Extending a lower bound as orbitals are added: 8 electrons in 6 orbitals of formyl fluoride

Formyl fluoride (CHFO, SMILES O=CF). It lies in the xy plane. Bond lengths in Å: O–C 1.17; C–H 1.10. We keep 8 electrons in 6 localized RHF/cc-pVDZ orbitals, and freeze the other 16. Filled in the mean field: 1 = sp(O), 2 = σ(C–H), 3 = πz(O–C), 4 = p(O). Empty: 5 = πz*(O–C), 6 = σ*(C–H).

Let a_p and b_p remove an up and a down electron from orbital p, and E_pq = a_p†a_q + b_p†b_q. Then H = Σ h_pq E_pq + ½ Σ (pq|rs) (E_pq E_rs − δ_qr E_ps) is defined by these rounded integrals, with h_pq = h_qp and (pq|rs) = (qp|rs) = (rs|pq). Any others are set to zero. That can drop small repulsion integrals. With that and the rounding, this H is only a model of the active space. Energies are in millihartree.
h11 = −4710, h22 = −3385, h33 = −4187, h44 = −4384, h55 = −3456, h66 = −2473, h12 = 33, h14 = −15, h16 = −54, h24 = −147, h26 = −361, h35 = −539, h46 = 194
(11|11) = 888, (11|22) = 264, (11|33) = 596, (11|44) = 698, (11|55) = 479, (11|66) = 278, (22|22) = 724, (22|33) = 359, (22|44) = 315, (22|55) = 456, (22|66) = 646, (33|33) = 608, (33|44) = 596, (33|55) = 530, (33|66) = 359, (44|44) = 737, (44|55) = 491, (44|66) = 325, (55|55) = 560, (55|66) = 444, (66|66) = 632
(13|13) = 63, (14|14) = 93, (15|15) = 48, (16|16) = 7, (23|23) = 12, (24|24) = 6, (25|25) = 38, (26|26) = 153, (34|34) = 28, (35|35) = 151, (36|36) = 8, (45|45) = 13, (46|46) = 18, (56|56) = 26
(11|12) = 4, (11|16) = 23, (11|24) = 17, (11|26) = 43, (11|35) = 198, (11|46) = −72, (22|12) = −6, (22|14) = 7, (22|16) = −10, (22|24) = −13, (22|26) = 28, (22|35) = −98, (22|46) = 36, (33|12) = −4, (33|16) = 10, (33|24) = 20, (33|26) = 74, (33|35) = 96, (33|46) = −33, (44|16) = 15, (44|24) = 24, (44|26) = 54, (44|35) = 145, (44|46) = −61, (55|12) = −5, (55|16) = 5, (55|24) = 12, (55|26) = 107, (55|35) = −11, (55|46) = −11, (66|12) = −4, (66|14) = 4, (66|16) = −7, (66|24) = −11, (66|26) = 4, (66|35) = −84, (66|46) = 34
(12|26) = −4, (12|35) = 4, (13|15) = 52, (13|56) = 2, (14|16) = −20, (15|23) = 4, (15|25) = −9, (15|36) = 4, (15|56) = −5, (16|26) = 2, (16|35) = 9, (16|46) = −4, (23|25) = −21, (23|34) = 2, (23|36) = 8, (23|56) = −15, (24|26) = 16, (24|35) = 4, (24|46) = −2, (25|36) = −15, (25|45) = −2, (25|56) = 28, (26|35) = −34, (26|46) = −8, (34|36) = −2, (34|45) = 15, (34|56) = −4, (35|46) = −36, (36|45) = −3, (36|56) = −13, (45|56) = −3

We have numbered the empty orbitals roughly in order of falling occupation, from a preliminary diagonalization of the whole active space. We begin with orbitals 1 to 5, dropping every term of H that has another, and then bring back orbital 6. H, E₀, the operators and the sums over orbitals always refer to the orbitals kept so far.

E₀ is the lowest energy of this finite-basis H for 8 electrons with total spin 0. ⟨H⟩ is linear in the moments γ_pq = ⟨E_pq⟩ and Γ(pq|rs) = ⟨E_pq E_rs⟩ − δ_qr γ_ps, the spin-free one- and two-electron reduced density matrices (RDMs). As H is real, we can take the state to be real, with γ_pq = γ_qp and Γ(pq|rs) = Γ(rs|pq) = Γ(qp|sr). Minimizing ⟨H⟩ over all values of the moments that meet a chosen set of necessary conditions is a semidefinite program, and gives a lower bound (the variational 2-RDM method, or bootstrap).

Our operators are the excitations E_pq, the triplet excitations M_pq = √6 b_p†a_q, the singlet pairs S_pq = b_q a_p + b_p a_q, the triplet pairs T_pq = √6 a_q a_p, the hole pairs S† and T†, and c_p = √2 a_p and c†. The square roots only clear fractions. Averaging a state over all directions of its spin leaves γ and Γ unchanged, so we always do so, for trial states too. Then γ and Γ determine the averages of our operators' products. Normal ordering gives
⟨E_pq†E_rs⟩ = δ_pr γ_qs + Γ(qp|rs)
⟨M_pq†M_rs⟩ = 3δ_pr γ_qs − Γ(qp|rs) − 2Γ(qs|rp)
⟨S_pq†S_rs⟩ = Γ(pr|qs) + Γ(ps|qr)
⟨T_pq†T_rs⟩ = Γ(pr|qs) − Γ(ps|qr)
For holes, add 2δ_pq w_rs + 2δ_rs w_pq − δ_ps w_rq − δ_rq w_ps to each Γ(pq|rs), where w = δ − γ.

The N-representability conditions that we impose are:
- Sum rules, two for the number of electrons and one for the total spin: Σ γ_pp = 8, Σ_r Γ(pq|rr) = 7γ_pq and Σ_r Γ(pr|rq) = −2γ_pq.
- Box bounds: 0 ≤ γ_pp ≤ 2, 0 ≤ Γ(pp|qq) ≤ 4, and any other γ is within ±1 and Γ within ±2.
- ⟨A†A⟩ ≥ 0 for each single operator A above.
- The square O†O has ⟨O†O⟩ ≥ 0 for every real combination O of the operators in a chosen basis, so that their moment matrix ⟨A†B⟩ is positive semidefinite. It has a block for each type of operator, and the constant 1 counts as type E. Complete blocks give the P (S, T), Q (S†, T†) and G (E, M) conditions. With only two holes, as at the start, Q alone would already be exact.

This H is small enough to diagonalize, so we do that first. To make a trial state, we take the main kets of the exact lowest state, and optimize and round their amplitudes. This trial state, which we don't normalize, gives an upper bound. In its kets, pq creates the singlet pair a_p†b_q† + a_q†b_p†, and pp creates a_p†b_p†.
ψ = 200|11 22 33 44⟩ − 33|11 22 44 55⟩ − 7|11 22 35 44⟩ − 5|22 33 44 55⟩ − 4|11 33 44 55⟩ − |12 33 44 55⟩
Its energy is U ≈ −19493.943, and its correlation energy, counted from its first ket, is 27. The orbitals hold 2.00, 2.00, 1.94, 2.00 and 0.06 electrons. By the gap we mean U minus the lower bound, and by a gain or loss a rise or fall of the lower bound. We also solve with complete blocks beforehand, and use that bound and E₀ to judge our progress and decide when to stop.

We start with the operators that come nearest to annihilating ψ, those whose ⟨A†A⟩ in ψ is under 0.2 times its average over all states with this number and spin:
Block E: all but the constant, E11, E22, E33, E44, E51, E52, E53 and E54
Block M: all but M51, M52, M53 and M54
Block S: S15, S25, S35, S45, S55
Block S†: all but S33† and S55†
Block T: T15, T25, T35, T45
Block c: c5
Block c†: all but c5†
The bound is then −20013.

At each step we look for single operators or small groups that would rule out the current minimizer, and shortlist them, mainly by cheap estimates that use ψ. We try each candidate by solving again, and keep the one that raises the bound most per operator. Those that we show or work through are picked afterwards: the winner, and a sample that favours large gains and violations. Choices are made before rounding, and ties or very near ties are broken arbitrarily. Gains, losses and computed bounds follow from the rounded gaps, so a very small gain or loss shows as zero. Moments, matrix entries, weights and other diagnostics are each rounded from unrounded values, so they can disagree in the last digits, or show as zero when small. Numbers are computed in floating point unless they are called proved. Proved bounds are rounded outwards, and the windows between them come from the printed numbers, as do percentages. By the minimizer we mean the optimal moments, taken near their analytic centre if they aren't unique.

The dual solution is a certificate: it writes ⟨H⟩ as the bound plus nonnegative terms, such as weighted squares. A term's slack is its value in ψ, so the slacks add up to the gap and show where the bound, or ψ, falls short. In a tight certificate, an operator's square can therefore have a large weight only if the operator nearly annihilates ψ. A certificate's split into squares isn't unique, so squares that we quote in different places can come from different splits.

Step 1. The gap is 519. We try 32 candidates, and show 11.
(a) The minimizer has Γ(35|35) = −2 (−0.32 in ψ; coefficient 151 in ⟨H⟩, counting every term with this moment), γ33 = 2, γ55 = 0, Γ(33|55) = 0 and Γ(35|53) = 0. For O = M35 − 0.6 M53,
⟨O†O⟩ = [3γ55 − 2Γ(33|55) − Γ(35|53)] + 0.36[3γ33 − 2Γ(33|55) − Γ(35|53)] + 3.6Γ(35|35) = 0.00 + 2.16 − 7.20 = −5.04, against 1.1 in ψ.
Adding M53 would constrain Γ(35|35) and Γ(35|44), whose box-bound terms have slack 254 + 1 = 255. It gains 278.
(b) For O = E35 + 0.6 E53,
⟨O†O⟩ = [γ55 + Γ(35|53)] + 0.36[γ33 + Γ(35|53)] + 1.2Γ(35|35) = 0.00 + 0.72 − 2.40 = −1.68, against 0.37 in ψ.
Adding E53 would constrain Γ(35|35), whose box-bound term has slack 254. It gains 258.
(c) The minimizer has Γ(33|33) = 2 and Γ(55|55) = 0. For O = S55 + 0.6 S33,
⟨O†O⟩ = 2Γ(55|55) + 0.72Γ(33|33) + 2.4Γ(35|35) = 0.00 + 1.44 − 4.80 = −3.36, against 0.74 in ψ.
Adding S33 would constrain Γ(35|35), whose box-bound term has slack 254. It gains 219.
Gains from other candidates: E11 → 2; E51 → 130; E52 → 118; M52 → 120; M54 → 36; S12 and S24 → 43; S22 → 70; S55† → 241.
We keep M53, which moves an electron from πz(O–C) to πz*(O–C) and flips its spin. To see why M35 and M53 go together, note that M35|11 22 44 55⟩ = −M53|11 22 33 44⟩. These kets have amplitudes −33 and 200 in ψ, so they cancel in M35 − 0.17 M53. Its square averages to 0.0001 in ψ, against 0.16 for M35 alone. The new certificate has M53 in the square of M35 − 0.28 M22 − 0.17 M53 − 0.17 M11 + …, with weight 148, and its cross terms with M53 supply all of the coefficient 151 of Γ(35|35) in ⟨H⟩.

In tables, O combines the new operators, and perhaps some already in the basis, so that its square has a negative average at the minimizer.

Step 2. The gap is 240.7. We try 24 candidates, and show 8.
Slack in each block or other part of the certificate, leaving out any that rounds to zero: box bounds 238, M 2, S† 1.
Terms with most slack, taking at most one from each block: 48(2 + Γ(15|15)) has 94; 38(2 + Γ(25|25)) has 75.
The off-diagonal moments that lower the minimizer's energy most, relative to ψ, are Γ(15|15) = −2 (−0.05 in ψ; coefficient 48 in ⟨H⟩), Γ(25|25) = −2 (−0.04 in ψ; coefficient 38 in ⟨H⟩) and Γ(15|25) = 2 (0.01 in ψ; coefficient −18 in ⟨H⟩).
add | O | ⟨O†O⟩ | in ψ | gain
E51 | E15 + 0.6 E51 | −1.7 | 0.64 | 126.5
E51, E52, E54 | E25 − 0.4 E51 + 0.4 E52 − 0.4 E54 | −3.9 | 0.89 | 230.3
E54 | E25 − 0.6 E54 | −1.7 | 0.70 | 32.2
M51 | M15 − 0.6 M51 | −5.1 | 1.9 | 129.6
M52 | M15 + M45 + M52 | −18 | 5.8 | 117.2
S11 | S55 + 0.6 S11 | −3.2 | 1.4 | 69.3
S12, S22, S24 | S55 − 0.5 S12 − 0.5 S24 + 0.4 S22 | −9.4 | 1.7 | 100.5
S55† | S22† + S44† + S55† | −12 | 3.7 | 238.5
We keep S55†, which puts a singlet pair into πz*(O–C). The new certificate has S55† in the square of S11† + 0.79 S22† − 0.75 S35† + 0.1 S55† + …, with weight 121, and its cross terms with S55† supply all of the coefficient 48 of Γ(15|15) in ⟨H⟩.

If a square averages to −v at the minimizer, forcing it up to zero should raise the bound by about kv²/2, where k is its stiffness. A new operator often gains more than that, since it allows other squares too. One extra solve gives the stiffness of every square: 1/k = gᵀ(∇²Φ)⁻¹g, where g is the gradient of that average with respect to the independent moments, and Φ = −μ Σ log det is the interior-point solver's barrier, summed over the blocks and scalar inequalities, at the central path's point with μ = gap/200. These estimates can be a poor guide, so we leave them out at steps where box bounds account for much of the gap, and out of a step's table, or its set of worked examples, if that has an estimate far above the gap.

Step 3. The gap is 2.208. We try 23 candidates, and show 8.
Off the diagonal, the energy is lowered most by Γ(11|35) = −0.118 (−0.113 in ψ; coefficient 396 in ⟨H⟩), Γ(35|44) = −0.120 (−0.113 in ψ; coefficient 290 in ⟨H⟩) and Γ(13|13) = −0.012 (0.008 in ψ; coefficient 63 in ⟨H⟩).
add | lowest eigenvector of the enlarged matrix | eigenvalue −v | eigenvector's square in ψ | k | kv²/2 | gain
E11, E22, E53 | 0.8 E35 + 0.4 E11 − 0.4 E22 − 0.2 E42 + … | −0.0058 | 0.00070 | 4500 | 0.076 | 0.379
M51 | 0.7 M13 − 0.6 M15 + 0.2 M23 + 0.03 M51 + … | −0.0019 | 0.011 | 43000 | 0.078 | 0.087
M52 | 0.8 M25 + 0.5 M23 + 0.2 M43 − 0.03 M52 + … | −0.0033 | 0.0019 | 27000 | 0.15 | 0.271
M54 | 0.8 M45 − 0.6 M43 − 0.2 M23 − 0.024 M54 + … | −0.0027 | 0.0036 | 43000 | 0.16 | 0.205
S33† | 0.7 S33† + 0.5 S11† + 0.4 S44† + 0.3 S22† + … | −0.063 | 0.0017 | 1100 | 2.2 | 2.036
T13†, T15† | 0.7 T13† + 0.7 T15† | −0.0048 | 0 | 6900 | 0.079 | 0.196
T23†, T25† | 0.7 T23† − 0.7 T25† | −0.012 | 0 | 1700 | 0.12 | 0.557
T25†, T34† | 0.7 T25† − 0.7 T34† | −0.0042 | 0 | 1300 | 0.011 | 0.023
We keep S33†, which puts a singlet pair into πz(O–C). Note that S33†|11 22 44 55⟩ = S55†|11 22 33 44⟩. These kets have amplitudes −33 and 200 in ψ, so they cancel in S33† + 0.17 S55†. Its square averages to 0.0001 in ψ, against 0.11 for S33† alone. The new certificate has S33† in the square of S33† + 0.65 S11† − 0.36 S35† + 0.2 S55† + …, with weight 87, and its cross terms with S33† supply 69 of the coefficient 151 of Γ(35|35) in ⟨H⟩.

With 3 operators added, the gap is 0.172. We stop here, and accept this gap against the 0.105 that complete blocks would leave. We try removing each operator in turn, and drop 23 that add little. We keep these, with a gap of 0.176:
Complete blocks: S†
Block E: all but the constant, E11, E22, E33, E35, E44, E51, E52, E53, E54 and E55
Block M: all but M11, M12, M14, M41, M42, M44, M51, M52, M54 and M55

The sum-of-squares certificate for the conditions that we chose, rounded to rational numbers and verified in exact arithmetic, proves E₀ ≥ −19494.119.

With the trial state, we have proved −19494.119 ≤ E₀ ≤ −19493.942, a window of 0.177, or 0.66% of ψ's correlation energy. Our earlier diagonalization gave E₀ ≈ −19494.048, so the lower bound is off by 0.071 and the upper by 0.106.

Now bring back orbital 6, σ*(C–H). That can lower E₀, so the last lower bound need not hold.

As before, we first diagonalize H, solve with complete blocks, and make a trial state:
ψ = 500|11 22 33 44⟩ − 81|11 22 44 55⟩ − 42|11 33 44 66⟩ − 18|11 22 35 44⟩ − 11|22 33 44 55⟩ + 10|11 22 35 46⟩ − 10|11 33 44 55⟩ − 9|11 23 44 56⟩ + 7|11 44 55 66⟩ − 5|11 24 33 66⟩ − 4|11 22 33 66⟩ + 4|11 22 46 55⟩ − 3|11 26 33 44⟩ − 3|12 33 44 55⟩ + 2|11 26 35 44⟩ + 2|11 26 44 55⟩ + 2|11 35 44 66⟩ − |16 22 35 44⟩
Its energy is U ≈ −19511.820, and its correlation energy, counted from its first ket, is 45. The orbitals hold 2.00, 1.98, 1.94, 2.00, 0.06 and 0.02 electrons.

With the basis that we have, the bound is −23816.

No operator in the basis acts on the new orbital yet. So for as long as box bounds account for over 30% of the gap, we try whole classes of operators that do, and keep the class that gains most per operator if it closes at least a fifth of the gap. The gap is 4304.
Slack by part: box bounds 4208, single operators 3, E 2, M 16, S† 75.
Terms with most slack: 153(2 + Γ(26|26)) has 281; 130(2 + Γ(46|66)) has 260; 129(2 + Γ(22|46)) has 256.
Off the diagonal, the energy is lowered most by Γ(35|44) = −2 (−0.12 in ψ; coefficient 290 in ⟨H⟩), Γ(26|55) = −2 (0.00 in ψ; coefficient 214 in ⟨H⟩), Γ(35|66) = 2 (0.00 in ψ; coefficient −168 in ⟨H⟩) and Γ(26|33) = −2 (−0.02 in ψ; coefficient 148 in ⟨H⟩).
add | gain
E16, E26, E36, E46, E56 | 1012
E16, E26, E36, E46, E56, E61, E62, E63, E64, E65, E66 | 2254
E61, E62, E63, E64, E65 | 714
M16, M26, M36, M46, M56 | 1701
M16, M26, M36, M46, M56, M61, M62, M63, M64, M65, M66 | 3668
M61, M62, M63, M64, M65 | 1514
S16, S26, S36, S46, S56, S66 | 549
S16†, S26†, S36†, S46†, S56†, S66† | 2694
T16, T26, T36, T46, T56 | 254
T16†, T26†, T36†, T46†, T56† | 195
We keep S16†, S26†, S36†, S46†, S56† and S66†.

The gap is 1610.
Slack by part: box bounds 1182, single operators 2, E 1, M 31, S† 394.
Terms with most slack: the square of S55† + 0.14 S26† + 0.1 S35† + 0.07 S22† + … with weight 87 has 335; 91(2 − Γ(24|62)) has 182; 65(2 + Γ(36|45)) has 127.
Off the diagonal, the energy is lowered most by Γ(35|44) = −1.95 (−0.12 in ψ; coefficient 290 in ⟨H⟩), Γ(26|55) = −2 (0.00 in ψ; coefficient 214 in ⟨H⟩) and Γ(35|66) = 2 (0.00 in ψ; coefficient −168 in ⟨H⟩).
add | gain
E16, E26, E36, E46, E56 | 1189
E16, E26, E36, E46, E56, E61, E62, E63, E64, E65, E66 | 1397
E61, E62, E63, E64, E65 | 742
M16, M26, M36, M46, M56 | 1021
M16, M26, M36, M46, M56, M61, M62, M63, M64, M65, M66 | 1336
M61, M62, M63, M64, M65 | 667
S16, S26, S36, S46, S56, S66 | 133
T16, T26, T36, T46, T56 | 347
T16†, T26†, T36†, T46†, T56† | 191
We keep E16, E26, E36, E46 and E56.

The gap is 421.
Slack by part: box bounds 228, single operators 11, E 10, M 2, S† 170.
Terms with most slack: 66(2 + Γ(36|45)) has 130; the square of S36† − 0.76 S56† − 0.59 S25† + 0.45 S23† + … with weight 93 has 93; 38(2 + Γ(25|36)) has 77.
Off the diagonal, the energy is lowered most by Γ(35|44) = −1.15 (−0.12 in ψ; coefficient 290 in ⟨H⟩), γ26 = 0.29 (−0.01 in ψ; coefficient −722 in ⟨H⟩) and Γ(35|66) = 0.81 (0.00 in ψ; coefficient −168 in ⟨H⟩).
add | gain
E61, E62, E63, E64, E65 | 194
E61, E62, E63, E64, E65, E66 | 208
M16, M26, M36, M46, M56 | 207
M16, M26, M36, M46, M56, M61, M62, M63, M64, M65, M66 | 308
M61, M62, M63, M64, M65 | 162
S16, S26, S36, S46, S56, S66 | 32
T16, T26, T36, T46, T56 | 20
T16†, T26†, T36†, T46†, T56† | 11
We keep M16, M26, M36, M46 and M56.

Step 1. The gap is 213.9. We try 30 candidates, and show 8.
(a) The minimizer has Γ(25|36) = −1.83 (0.03 in ψ; coefficient −30 in ⟨H⟩), γ22 = 1.72, γ66 = 0.25, Γ(25|52) = −0.02 and Γ(36|63) = −0.20. For O = E36 + 0.6 E52,
⟨O†O⟩ = [γ66 + Γ(36|63)] + 0.36[γ22 + Γ(25|52)] + 1.2Γ(25|36) = 0.05 + 0.61 − 2.20 = −1.54, against 0.73 in ψ.
Adding E52 would give the enlarged matrix the lowest eigenvalue −1.2, whose eigenvector's square has stiffness 84, which suggests a gain of 60. It gains 36.9.
(b) The minimizer has Γ(26|35) = 1.98 (0.05 in ψ; coefficient −68 in ⟨H⟩), γ33 = 1.90, Γ(26|62) = −0.09 and Γ(35|53) = −0.45. For O = E26 − 0.7 E53,
⟨O†O⟩ = [γ66 + Γ(26|62)] + 0.49[γ33 + Γ(35|53)] − 1.4Γ(26|35) = 0.16 + 0.71 − 2.77 = −1.90, against 0.90 in ψ.
Adding E53 would give eigenvalue −2.0 and stiffness 67, so we expect 134. It gains 89.5.
Gains from other candidates: E63 → 73.9; M42 → 11.6; M65 → 18.7; T23, T34 and T56 → 62.2; T34 and T56 → 28.0; T23†, T34† and T56† → 101.6.
We keep E53, which moves an electron from πz(O–C) to πz*(O–C).

Step 2. The gap is 124.4. We try 30 candidates, and show 11.
Slack by part: single operators 1, E 23, M 11, S† 89.
Terms with most slack: the square of S22† − 0.76 S26† + 0.49 S66† + 0.22 S46† + … with weight 70 has 51; the square of E46 + 0.69 E26 − 0.41 E53 − 0.31 E24 + … with weight 64 has 16.
(a) The minimizer has Γ(56|56) = −0.75 (0.00 in ψ; coefficient 26 in ⟨H⟩), γ55 = 0.46, γ66 = 0.17, Γ(55|66) = 0.32 and Γ(56|65) = −0.14. For O = M56 − 0.8 M65,
⟨O†O⟩ = [3γ66 − 2Γ(55|66) − Γ(56|65)] + 0.64[3γ55 − 2Γ(55|66) − Γ(56|65)] + 4.8Γ(56|56) = 0.01 + 0.56 − 3.60 = −3.03, against 0.17 in ψ.
Adding M65 would give eigenvalue −2.2 and stiffness 4.3, so we expect 10. It gains 26.3.
(b) The minimizer has Γ(46|55) = 0.42 (−0.01 in ψ; coefficient −22 in ⟨H⟩) and Γ(26|55) = −0.43 (0.00 in ψ; coefficient 214 in ⟨H⟩). For A = M46, B = M55 and C = M26,
⟨A†A⟩ = 3γ66 − 2Γ(44|66) − Γ(46|64) = 0.10
⟨A†B⟩ = −2Γ(45|56) − Γ(46|55) = −0.64, ⟨B†B⟩ = 3γ55 − 3Γ(55|55) = 0.78
⟨A†C⟩ = −2Γ(24|66) − Γ(26|64) = 0.09, ⟨B†C⟩ = −2Γ(25|56) − Γ(26|55) = 0.71, ⟨C†C⟩ = 3γ66 − 2Γ(22|66) − Γ(26|62) = 0.51
So O = A + 0.9B − 0.7C has ⟨O†O⟩ = −1.2, against 0.04 in ψ.
Adding M55 would give eigenvalue −0.63 and stiffness 61, so we expect 12. It gains 18.7.
(c) The minimizer has γ55 = 0.46 (0.06 in ψ) and Γ(35|44) = −0.45 (−0.12 in ψ; coefficient 290 in ⟨H⟩). For A = T34† and B = T45†,
⟨A†A⟩ = 6 − 3γ33 − 3γ44 + Γ(33|44) − Γ(34|43) = 0
⟨A†B⟩ = 3γ35 + Γ(34|45) − Γ(35|44) = 0.76, ⟨B†B⟩ = 6 − 3γ44 − 3γ55 + Γ(44|55) − Γ(45|54) = 0
So O = A − B has ⟨O†O⟩ = −1.5, against less than 0.01 in ψ.
Adding T34† and T45† would give eigenvalue −0.76 and stiffness 65, so we expect 19. They gain 31.2.
Gains from other candidates: E44 → 6.2; E55 and E66 → 37.9; E65 → 8.8; M42 → 4.1; M52 → 17.2; M66 → 15.2; S55 and S66 → 3.3; T23† and T25† → 21.8.
We keep M65, which moves an electron from πz*(O–C) to σ*(C–H) and flips its spin.

Step 3. The gap is 98.1. We try 29 candidates, and show 12.
(a) The minimizer has Γ(26|66) = 0.40 (0.00 in ψ; coefficient 8 in ⟨H⟩), γ66 = 0.24, Γ(22|66) = 0.13, Γ(26|62) = −0.13 and Γ(66|66) = 0.07. For O = M26 + M66,
⟨O†O⟩ = [3γ66 − 2Γ(22|66) − Γ(26|62)] + [3γ66 − 3Γ(66|66)] − 6Γ(26|66) = 0.59 + 0.51 − 2.40 = −1.30, against 0.05 in ψ.
Adding M66 would give eigenvalue −1.0 and stiffness 50, so we expect 25. It gains 22.7.
(b) The minimizer has γ55 = 0.57 (0.06 in ψ) and Γ(35|44) = −0.61 (−0.12 in ψ; coefficient 290 in ⟨H⟩). For A = T34† and B = T45†,
⟨A†A⟩ = 6 − 3γ33 − 3γ44 + Γ(33|44) − Γ(34|43) = 0
⟨A†B⟩ = 3γ35 + Γ(34|45) − Γ(35|44) = 1.07, ⟨B†B⟩ = 6 − 3γ44 − 3γ55 + Γ(44|55) − Γ(45|54) = 0
So O = A − B has ⟨O†O⟩ = −2.1, against less than 0.01 in ψ.
Adding T34† and T45† would give eigenvalue −1.1 and stiffness 73, so we expect 44. They gain 48.5.
Gains from other candidates: E22, E35 and E44 → 64.0; E35 → 22.3; E52 → 8.0; E62 → 6.5; E64 → 3.1; E66 → 15.5; M12 → 0.7; M55 → 8.7; M62 → 7.8; S26 and S66 → 26.6.
We keep T34† and T45†. Since T45† puts an electron into the nearly full p(O), it nearly annihilates ψ, and its square averages to only 0.0033 there. The new certificate has T45† in the square of T34† − 0.51 T45†, with weight 125, and its cross terms with T45† supply 128 of the coefficient 290 of Γ(35|44) in ⟨H⟩.

Step 4. The gap is 49.6. We try 29 candidates, and show 6.
add | eigenvector | −v | in ψ | k | kv²/2 | gain
E35 | 0.7 E35 − 0.4 E26 − 0.4 E46 + 0.3 E53 + … | −0.13 | 0.038 | 470 | 4.0 | 12.3
E66 | 0.6 E66 − 0.6 E26 + 0.5 E46 − 0.1 E12 + … | −0.16 | 0.019 | 560 | 7.2 | 9.8
M66 | 0.7 M66 − 0.5 M46 + 0.5 M26 + 0.1 M16 + … | −0.45 | 0.015 | 63 | 6.4 | 10.2
S26, S46, S66 | 0.7 S66 − 0.6 S26 + 0.4 S46 | −0.39 | 0.014 | 130 | 10 | 12.1
T13† | 0.7 T13† − 0.7 T45† − 0.1 T34† | −0.056 | 0.0017 | 83 | 0.1 | 1.0
T56† | 0.9 T34† + 0.4 T45† − 0.1 T56† | −0.079 | 0.063 | 880 | 2.7 | 5.3
We keep E35, which moves an electron from πz*(O–C) to πz(O–C). Note that E35|11 22 44 55⟩ = E53|11 22 33 44⟩. These kets have amplitudes −81 and 500 in ψ, so they cancel in E35 + 0.16 E53. Its square averages to 0.010 in ψ, against 0.061 for E35 alone. The new certificate has E35 in the square of E35 − 0.75 E46 − 0.57 E26 + 0.34 E53 + …, with weight 93, and its cross terms with E35 supply 64 of the coefficient 151 of Γ(35|35) in ⟨H⟩.

Step 5. The gap is 37.3. We try 29 candidates, and show 9.
Terms with most slack: the square of S22† − 0.37 S26† + 0.22 S66† + 0.17 S44† + … with weight 160 has 12; the square of E35 − 0.91 E46 − 0.56 E26 + 0.37 E53 + … with weight 82 has 6; the square of M56 + 0.68 M36 + 0.36 M25 − 0.35 M65 + … with weight 46 has 3.5.
add | eigenvector | −v | in ψ | k | kv²/2 | gain
E33 | 0.6 E46 − 0.5 E35 − 0.5 E16 − 0.08 E33 + … | −0.023 | 0.040 | 1900 | 0.5 | 1.4
E62 | 0.7 E26 − 0.6 E35 − 0.2 E46 + 0.2 E62 + … | −0.071 | 0.032 | 740 | 1.9 | 3.1
E65 | 0.7 E65 − 0.6 E45 + 0.4 E25 + 0.2 E56 + … | −0.078 | 0.027 | 360 | 1.1 | 2.1
E66 | 0.6 E66 − 0.5 E26 + 0.5 E46 − 0.1 E16 + … | −0.13 | 0.019 | 560 | 4.7 | 7.5
M52 | 0.7 M56 − 0.5 M36 − 0.3 M34 − 0.09 M52 + … | −0.040 | 0.067 | 810 | 0.6 | 1.3
M55 | 0.7 M55 + 0.6 M46 − 0.4 M26 + 0.2 M22 + … | −0.30 | 0.013 | 120 | 5.4 | 8.9
M66 | 0.7 M66 − 0.5 M46 + 0.4 M26 + 0.1 M16 + … | −0.38 | 0.013 | 61 | 4.4 | 8.5
T13† | 0.7 T13† − 0.7 T45† + 0.1 T34† | −0.034 | 0.0015 | 140 | 0.1 | 0.4
T56† | 0.9 T34† + 0.5 T45† − 0.1 T56† | −0.064 | 0.049 | 780 | 1.6 | 4.0
We keep M55, which flips the spin in πz*(O–C). Note that M55|11 22 35 44⟩ = M53|11 22 33 44⟩. These kets have amplitudes −18 and 500 in ψ, so they cancel in M55 + 0.036 M53. Its square averages to 0.0094 in ψ, against 0.017 for M55 alone. The new certificate has M55 in the square of M22 + 0.82 M55 + 0.73 M46 − 0.53 M26 + …, with weight 31, and its cross terms with M55 supply 53 of the coefficient 56 of Γ(25|56) in ⟨H⟩.

Step 6. The gap is 28.44. We try 31 candidates, and show 8.
Slack by part: box bounds 0.1, single operators 0.4, E 8.9, M 6.4, S† 12.3, T† 0.3.
add | eigenvector | −v | in ψ | k | kv²/2 | gain
E62 | 0.7 E26 − 0.6 E35 − 0.2 E46 + 0.2 E62 + … | −0.071 | 0.029 | 850 | 2.1 | 3.50
M12 | 0.6 M12 + 0.5 M16 + 0.4 M55 + 0.3 M35 + … | −0.082 | 0.0059 | 130 | 0.44 | 1.26
M44 | 0.5 M46 + 0.5 M55 − 0.4 M26 + 0.3 M44 + … | −0.012 | 0.011 | 2100 | 0.15 | 0.72
M62 | 0.7 M26 − 0.4 M55 − 0.4 M46 − 0.1 M62 + … | −0.069 | 0.032 | 890 | 2.1 | 3.47
M63 | 0.6 M25 − 0.4 M65 + 0.4 M45 + 0.07 M63 + … | −0.025 | 0.048 | 930 | 0.29 | 0.84
M66 | 0.6 M66 + 0.5 M26 − 0.4 M55 − 0.4 M46 + … | −0.071 | 0.019 | 200 | 0.50 | 1.72
T13†, T15† | 0.7 T15† + 0.7 T13† − 0.1 T45† + 0.06 T34† | −0.14 | <0.001 | 260 | 2.5 | 7.09
T56† | T34† + 0.3 T45† − 0.09 T56† | −0.048 | 0.032 | 1400 | 1.6 | 3.76
We keep T56†, which puts a triplet pair into πz*(O–C) and σ*(C–H). Note that T34†|11 22 35 46⟩ = T56†|11 22 33 44⟩. These kets have amplitudes 10 and 500 in ψ, so they cancel in T34† − 0.02 T56†. Its square averages to 0.00044 in ψ, against 0.0027 for T34† alone. The new certificate has T56† in the square of T34† − 0.06 T45† − 0.05 T56†, with weight 164, and its cross terms with T56† supply −15 of the coefficient −72 of Γ(35|46) in ⟨H⟩.

Step 7. The gap is 24.68. We try 29 candidates, and show 11.
Terms with most slack: the square of S22† − 0.31 S26† + 0.18 S44† + 0.18 S66† + … with weight 203 has 7; the square of E26 + 0.82 E46 − 0.74 E35 − 0.39 E24 + … with weight 58 has 3.8; the square of M56 + 0.71 M36 + 0.17 M43 − 0.16 M65 + … with weight 49 has 2.9.
(a) The minimizer has γ26 = 0.02 (−0.01 in ψ; coefficient −722 in ⟨H⟩) and γ22 = 1.94 (1.98 in ψ). For A = M46, B = M42 and C = M22,
⟨A†A⟩ = 3γ66 − 2Γ(44|66) − Γ(46|64) = 0.013
⟨A†B⟩ = 3γ26 − Γ(24|46) − 2Γ(26|44) = 0.035, ⟨B†B⟩ = 3γ22 − 2Γ(22|44) − Γ(24|42) = 0.02
⟨A†C⟩ = −Γ(22|46) − 2Γ(24|62) = −0.018, ⟨B†C⟩ = −3Γ(22|24) = 0.023, ⟨C†C⟩ = 3γ22 − 3Γ(22|22) = 0.04
So O = A − 0.9B + 0.6C has ⟨O†O⟩ = −0.066, against 0.0040 in ψ.
Adding M42 would give eigenvalue −0.043 and stiffness 550, so we expect 0.51. It gains 1.60.
(b) The minimizer has Γ(26|35) = 0.20 (0.05 in ψ; coefficient −68 in ⟨H⟩) and Γ(26|26) = −0.30 (−0.17 in ψ; coefficient 153 in ⟨H⟩). For A = E26, B = E35, C = E53 and D = E62,
⟨A†A⟩ = γ66 + Γ(26|62) = 0.043
⟨A†B⟩ = Γ(26|53) = −0.018, ⟨B†B⟩ = γ55 + Γ(35|53) = 0.07
⟨A†C⟩ = Γ(26|35) = 0.20, ⟨B†C⟩ = Γ(35|35) = −0.30, ⟨C†C⟩ = γ33 + Γ(35|53) = 1.86
⟨A†D⟩ = Γ(26|26) = −0.30, ⟨B†D⟩ = Γ(26|35) = 0.20, ⟨C†D⟩ = Γ(26|53) = −0.02, ⟨D†D⟩ = γ22 + Γ(26|62) = 1.93
So O = A − 0.8B − 0.2C + 0.2D has ⟨O†O⟩ = −0.090, against 0.026 in ψ.
Adding E62 would give eigenvalue −0.061 and stiffness 1400, so we expect 2.6. It gains 4.02.
Gains from other candidates: E11 → 1.74; E11, E22 and E62 → 8.84; E33 → 1.06; E63 → 0.44; E66 → 1.39; M12 → 1.01; M62 → 2.86; T13† and T15† → 5.73; T25† → 0.47.
We keep E62, which moves an electron from σ(C–H) to σ*(C–H). The new certificate has E62 in the square of E26 − 0.38 E35 − 0.33 E24 + 0.15 E62 + …, with weight 91, and its cross terms with E62 supply 27 of the coefficient 153 of Γ(26|26) in ⟨H⟩.

Step 8. The gap is 20.66. We try 29 candidates, and show 6.
Slack by part: single operators 0.2, E 3.7, M 6.3, S† 9.2, T† 1.3.
add | eigenvector | −v | in ψ | k | kv²/2 | gain
E11, E22 | 0.6 E35 + 0.5 E11 − 0.4 E22 − 0.4 E46 + … | −0.095 | 0.018 | 340 | 1.5 | 4.82
E11, E22, E66 | 0.6 E35 + 0.5 E11 − 0.4 E22 − 0.4 E46 + … | −0.11 | 0.012 | 400 | 2.4 | 10.23
M62 | 0.7 M26 − 0.5 M55 − 0.3 M35 − 0.1 M62 + … | −0.051 | 0.016 | 2100 | 2.7 | 2.43
M66 | 0.6 M26 + 0.6 M66 − 0.4 M55 + 0.2 M16 + … | −0.061 | 0.023 | 180 | 0.33 | 1.01
T13†, T15† | 0.7 T15† + 0.7 T13† − 0.1 T34† + 0.03 T56† + … | −0.11 | 0.004 | 370 | 2.2 | 4.77
T23† | 0.6 T45† + 0.6 T34† + 0.5 T23† − 0.04 T56† | −0.020 | 0.0094 | 270 | 0.05 | 0.23
We keep E11, E22 and E66. The new certificate has E11 in the square of E66 − 0.9 E35 − 0.84 E11 − 0.18 E53 + …, with weight 104, and its cross terms with E11 supply 187 of the coefficient 396 of Γ(11|35) in ⟨H⟩.

Steps 9 to 11, showing only what we keep:
step | gap | add | O | ⟨O†O⟩ | in ψ | gain
9 | 10.43 | E64 | E35 − 0.5 E46 + 0.2 E53 − 0.1 E64 + 0.04 E11 | −0.010 | 0.011 | 1.58
10 | 8.85 | M62 | M26 − M35 + 0.2 M53 − 0.1 M62 | −0.069 | 0.0042 | 1.14
11 | 7.71 | E55 | E26 + 0.3 E55 − 0.3 E66 + 0.1 E62 | −0.0069 | 0.012 | 1.31

With 30 operators added, the gap is 6.40. We stop here to keep the program small. We try removing each operator in turn, and drop 10 that add little. We keep these, with a gap of 6.76:
Complete blocks: S†
Block E: all but the constant, E21, E33, E34, E41, E44, E45, E51, E52, E54, E61, E63 and E65
Block M: M13, M16, M22, M24, M26, M31, M32, M33, M35, M36, M43, M46, M53, M55, M56, M62, M65
Block T†: T34†, T45†, T56†

The sum-of-squares certificate for the conditions that we chose, rounded to rational numbers and verified in exact arithmetic, proves E₀ ≥ −19518.58. These are some of its main squares:
weight | operator | slack
220 | S22† − 0.13 S24† − 0.11 S12† + 0.1 S66† + … | 0.4
219 | E35 − 0.44 E66 + 0.41 E11 − 0.37 E22 + … | 0.5
173 | E26 − 0.49 E66 + 0.31 E11 − 0.31 E22 + … | 0.6
140 | S11† + 0.31 S33† + 0.19 S35† − 0.11 S12† + … | 0.2
51 | M26 + 0.43 M16 − 0.21 M46 − 0.18 M35 + … | 0.2
Since S22† puts an electron into the nearly full σ(C–H), it nearly annihilates ψ, and its square averages to only 0.030 there.

With the trial state, we have proved −19518.58 ≤ E₀ ≤ −19511.81, a window of 6.77, or 15% of ψ's correlation energy. Our earlier diagonalization gave E₀ ≈ −19512.13, so the lower bound is off by 6.45 and the upper by 0.32.

Here is a summary, with the gaps that complete blocks would leave, alone and with the T1 and T2 conditions (⟨O†O + OO†⟩ ≥ 0 for every cubic O):
orbitals | operators kept | gap | with P, Q and G | with T1 and T2 too
5 | 45 | 0.176 | 0.105 | 0.105
6 | 65 | 6.76 | 2.302 | 0.322